Temple's bound with a proved gap for a 15-site piece of the square lattice in the Hubbard model

The sites, with one orbital each, lie on a square grid:

     1   2   3   4
 5   6   7   8   9  10  11
12  13              14  15

The 19 nearest-neighbour bonds are 1–2–3–4, 5–6–…–11, 12–13, 14–15, 1–6, 2–7, 3–8, 4–9, 5–12, 6–13, 10–14 and 11–15. The Hamiltonian is H = −t Σ hᵢⱼ + U Σ nᵢ↑nᵢ↓, where hᵢⱼ = Σσ (c†ᵢσ cⱼσ + h.c.) hops along a bond. Here t = 1 and U = 3, so energies are in units of t.

With three electrons and total spin 1/2, this finite lattice model has 1,120 multiplets, with energies E₀ ≤ E₁ ≤ …. We bound E₀ from both sides, using only products of the Hamiltonian with vectors.

Bounds are rounded outwards: lower ones (including Temple's ρ) down, and upper ones (the mean energies) up. Differences and percentages come from the printed numbers.

Temple's inequality says that a state with mean energy m and variance σ² gives E₀ ≥ m − σ²/(ρ − m), provided that m < ρ ≤ E₁. It follows from ⟨(H − E₀)(H − ρ)⟩ ≥ 0. A Ritz value for E₁ is an upper bound, so it can't serve as ρ. But the repulsion is positive, so no level Eⱼ falls as U grows, and at U = 0 all are known. The one-electron levels are ±2.7646, ±2.2747, ±1.9538, ±1.3193, ±0.6255, ±0.4832 and 0 (three times). Listing their occupations from the lowest up, the free doublets begin:

level | occupations | energy
E₀ | 21 | −7.8039
E₁ | 201 | −7.4830
E₂ | 12 | −7.3140
E₃–E₄ | 111 | −6.9931
E₅ | 2001 | −6.8485

The free E₁ gives ρ = −7.484, but at U = 3 the best trial state has m = −7.507335, which leaves little room. So start from E₂ ≥ −7.315 and raise U in steps, with the start and the steps planned from the numerical low spectrum up to the final U. Eⱼ ≥ x means that at most j levels lie below x, so finding i of them in a window under x leaves at most j − i below the window, there and at all larger U. Residuals verify each value to 10⁻⁴ (<0.01 s in all, without the planning).

U | known | eigenvalues found below that | conclusion
1.3 | E₂ ≥ −7.315 | −7.3212 | E₁ ≥ −7.322

So ρ = −7.322 is valid at U = 3. The trial states are Lanczos vectors grown from the free ground doublet, which has Σ⟨nᵢ↑nᵢ↓⟩ = 0.0076 + 0.0187 + 0.0164 + 0.0047 + 2×0.0033 + 0.0370 + 0.0277 + 0.0217 + 0.0139 + 0.0044 + 2×0.0005 + 0.0012 + 0.0002 = 0.1611, and so m ≈ −7.8039 + 3×0.1611. The tridiagonal matrix begins with −7.32, 1.04, −1.05, −2.13, −1.05 on its diagonal and 1.10, 2.75, 2.97, 2.90 beside it. Lehmann's bound is Temple's for the vector of the same Krylov space that makes it highest. Widths are shares of the 0.187 that m gains in all.

Lanczos steps | m ≥ E₀ | σ² | ρ − m | Temple | width | Lehmann | width
0 | −7.320 | 1.22 | −0.002 | no bound | – | no bound | –
1 | −7.463 | 0.125 | 0.141 | −8.35 | 474% | −8.28 | 437%
2 | −7.486 | 0.0355 | 0.164 | −7.71 | 120% | −7.66 | 93%
3 | −7.495 | 0.0205 | 0.173 | −7.62 | 67% | −7.562 | 36%
4 | −7.500 | 0.0123 | 0.178 | −7.570 | 37% | −7.533 | 18%
6 | −7.504 | 0.00513 | 0.182 | −7.533 | 16% | −7.515 | 5.9%
8 | −7.5062 | 0.002174 | 0.1842 | −7.519 | 6.8% | −7.5099 | 2.0%
10 | −7.5069 | 0.000788 | 0.1849 | −7.5112 | 2.3% | −7.5083 | 0.75%
12 | −7.50718 | 0.000373 | 0.18518 | −7.5092 | 1.1% | −7.50773 | 0.29%
15 | −7.507309 | 0.000046 | 0.185309 | −7.50756 | 0.13% | −7.507409 | 0.053%
20 | −7.507335 | 0.0000053 | 0.185335 | −7.507364 | 0.016% | −7.507344 | 0.0048%

Taking E₀ ≈ −7.507335, after three steps the upper bound is off by 0.012 and Temple's by 0.11. The inequality allows the admixed states to sit at ρ, 0.185 above E₀, while their typical excitation energy σ²/(m − E₀) is 0.0205/0.012 ≈ 1.7. The numerical E₁ ≈ −7.208 in place of ρ would narrow Temple's last bracket by a factor of 1.62. Temple's last bound is −7.507364, and Lehmann's best gives −7.507344 ≤ E₀ ≤ −7.507335. This doublet is nondegenerate, with the next at least 0.185335 higher.